When does the finite-range well 1 − 2r² + 2r⁴ first bind in two dimensions, |m| = 1? Pointwise and averaged bounds

Take H = −∇² − g v(r) (ħ = 1, mass ½) in the continuum in two dimensions, with v(r) = 1 − 2r² + 2r⁴ for r < 1 and v = 0 beyond. Bound states with |m| = 1 appear at g = g₁, g₂, …. Write the radial function at zero energy as r f, and bound g₁ by iterating from f₀ = 1. Compare the start 1 − r²/2, and the case of |m| = 2.

Bounds are rounded outwards (lower ones down, upper ones up), and Temple's parameter ρ is rounded down. Errors and gaps come from the printed numbers.

Let h = Gf be the bounded solution of −h″ − 3h′/r = v f on r ≤ 1 with h′(1) = −2h(1), which joins on to the radial function 1/r outside. G has a positive kernel and eigenvalues 1/gⱼ, so g₁ lies between the extremes of f/Gf for any positive f (Collatz–Wielandt). Put fₙ₊₁ = Gfₙ.

v f₀ = 1 − 2r² + 2r⁴
f₁ = 1/6 − r²/8 + r⁴/12 − r⁶/24
f₀/f₁ has its minimum 1/(1/6) = 6 at r = 0, and has its maximum 1/(1/12) = 12 at r = 1. Indeed f₀ − 6f₁ = r²(3 − 2r² + r⁴)/4 ≥ 0.
v f₁ = 1/6 − 11r²/24 + 2r⁴/3 − 11r⁶/24 + r⁸/4 − r¹⁰/12
f₂ = 13/640 − r²/48 + 11r⁴/576 − r⁶/72 + 11r⁸/1920 − r¹⁰/480 + r¹²/2016
f₁/f₂ has its minimum (1/6)/(13/640) = 320/39 ≈ 8.2051 at r = 0, and has its maximum (1/12)/(89/10080) = 840/89 ≈ 9.4382 at r = 1.
v f₂ = 13/640 − 59r²/960 + 73r⁴/720 − 3r⁶/32 + 413r⁸/5760 − 119r¹⁰/2880 + 65r¹²/4032 − 13r¹⁴/2520 + r¹⁶/1008
f₃ = 116393/50803200 − 13r²/5120 + 59r⁴/23040 − 73r⁶/34560 + 3r⁸/2560 − 413r¹⁰/691200 + 17r¹²/69120 − 65r¹⁴/903168 + 13r¹⁶/725760 − r¹⁸/362880
f₂/f₃ has its minimum (13/640)/(116393/50803200) = 1031940/116393 ≈ 8.8660 at r = 0, and has its maximum (89/10080)/(5597/5806080) = 51264/5597 ≈ 9.1592 at r = 1. Then f₄ is found in the same way, but not written out.

G is symmetric, so aᵢ₊ⱼ = ∫₀¹ r³ v fᵢ fⱼ dr depends only on i + j, and each aₖ/aₖ₊₁ is a Rayleigh quotient above g₁.
a₀ = 1/4 − 1/3 + 1/4 = 1/6 ≈ 0.1666667
a₁ = 1/24 − 11/144 + 1/12 − 11/240 + 1/48 − 1/168 = 89/5040 ≈ 0.01765873, a₀/a₁ = 840/89 ≈ 9.438202
a₂ = 5597/2903040 ≈ 0.001927979, a₁/a₂ = 51264/5597 ≈ 9.159192
a₃ ≈ 0.00021171738, a₂/a₃ = 24011130/2636737 ≈ 9.106380
a₄ ≈ 0.000023277972, a₃/a₄ ≈ 9.095181

Temple's inequality needs a number ρ ≤ g₂. Here Tr G = ∫₀¹ r v dr/2 = 1/6 ≈ 0.16667, so g₁ ≤ a₁/a₂ ≤ 9.16 gives g₂ ≥ 1/(1/6 − 1/9.16) ≥ 17.3. With ρ = 17.3, g₁ ≥ (ρaₖ₊₁ − aₖ)/(ρaₖ₊₂ − aₖ₊₁) if the numerator is positive, and k = 0 gives about 0.138829/0.0156953. The row for fₙ gives the extremes of fₙ₋₁/fₙ, and then Temple's lower and Rayleigh's upper bound from the unrounded moments up to a₂ₙ, each pair with its relative gap.

iterate | least ratio | greatest | gap/g₁ | Temple | Rayleigh | gap/g₁
f₁ | 6.00 | 12.00 | 66% | 8.84 | 9.160 | 3.5%
f₂ | 8.20 | 9.44 | 14% | 9.0827 | 9.0952 | 0.14%
f₃ | 8.86 | 9.160 | 3.3% | 9.09157 | 9.09218 | 0.0067%
f₄ | 9.038 | 9.107 | 0.76% | 9.091996 | 9.0920271 | 0.00034%

A validated node count gives 9.09201922 < g₁ < 9.09201923, and g₂ ≈ 40.61. Measured from the middle of that interval, the last step divided the least ratio's error by 4.3 and Rayleigh's by 20. Knowing g₂ ≥ 40.6 would raise Temple's bound at f₂ to 9.091948, and cut its error from 0.10% to 0.00078%.

Starting instead from f₀ = 1 − r²/2:
v f₀ = 1 − 5r²/2 + 3r⁴ − r⁶
f₁ = 1/8 − r²/8 + 5r⁴/48 − r⁶/16 + r⁸/80
f₀/f₁ has its minimum 1/(1/8) = 8 at r = 0, and has an interior maximum just below 9.28 at r ≈ 0.84.
v f₁ = 1/8 − 3r²/8 + 29r⁴/48 − 25r⁶/48 + 83r⁸/240 − 3r¹⁰/20 + r¹²/40
f₂ = 5687/403200 − r²/64 + r⁴/64 − 29r⁶/2304 + 5r⁸/768 − 83r¹⁰/28800 + r¹²/1120 − r¹⁴/8960
f₁/f₂ has its minimum (1/8)/(5687/403200) = 50400/5687 ≈ 8.8623 at r = 0, and has its maximum (13/240)/(239/40320) = 2184/239 ≈ 9.1381 at r = 1.
a₀ = 1/4 − 1/2 + 17/32 − 1/4 + 1/24 = 7/96 ≈ 0.07291667
a₁ = 1/32 − 7/96 + 19/192 − 79/960 + 97/1920 − 31/1344 + 1/160 − 1/1440 = 323/40320 ≈ 0.008010913, a₀/a₁ = 2940/323 ≈ 9.102167
a₂ = 85241/96768000 ≈ 0.0008808800, a₁/a₂ = 775200/85241 ≈ 9.094215
So a₁/a₂ gives g₁ ≤ 9.0943, an error of 0.025% instead of 0.75%, and f₁/f₂ lies between 8.86 and 9.139, a gap of 3.1% instead of 14%.

For |m| = 2, the radial function is r²f, −h″ − 5h′/r = v f with h′(1) = −4h(1), and aᵢ₊ⱼ = ∫₀¹ r⁵ v fᵢ fⱼ dr. From f₀ = 1:
v f₀ = 1 − 2r² + 2r⁴
f₁ = 1/12 − r²/12 + r⁴/16 − r⁶/30
f₀/f₁ has its minimum 1/(1/12) = 12 at r = 0, and has its maximum 1/(7/240) = 240/7 ≈ 34.286 at r = 1. Indeed f₀ − 12f₁ = r²(20 − 15r² + 8r⁴)/20 ≥ 0.
v f₁ = 1/12 − r²/4 + 19r⁴/48 − 13r⁶/40 + 23r⁸/120 − r¹⁰/15
f₂ = 29/6400 − r²/144 + r⁴/128 − 19r⁶/2880 + 13r⁸/3840 − 23r¹⁰/16800 + r¹²/2880
f₁/f₂ has its minimum (1/12)/(29/6400) = 1600/87 ≈ 18.391 at r = 0, and has its maximum (7/240)/(47/40320) = 1176/47 ≈ 25.021 at r = 1.
a₀ = 1/6 − 1/4 + 1/5 = 7/60 ≈ 0.1166667
a₁ = 1/72 − 1/32 + 19/480 − 13/480 + 23/1680 − 1/240 = 47/10080 ≈ 0.004662698, a₀/a₁ = 1176/47 ≈ 25.02128
a₂ = 312827/1596672000 ≈ 0.0001959244, a₁/a₂ = 7444800/312827 ≈ 23.79846
a₃ ≈ 8.341447×10⁻⁶, a₂/a₃ = 97602024/4155389 ≈ 23.48806
a₄ ≈ 3.565490×10⁻⁷, a₃/a₄ ≈ 23.39495
Tr G² = 61/28800 ≈ 0.0021181 and g₁ ≤ a₁/a₂ ≤ 23.8 allow ρ = 53.2. Temple's quotient at f₂ is about 0.000247841/0.0000106270, so the moments give 23.321 ≤ g₁ ≤ 23.395, while f₁/f₂ lies between 18.3 and 25.1. These gaps are 0.32% and 29% of the node count's g₁ ≈ 23.35.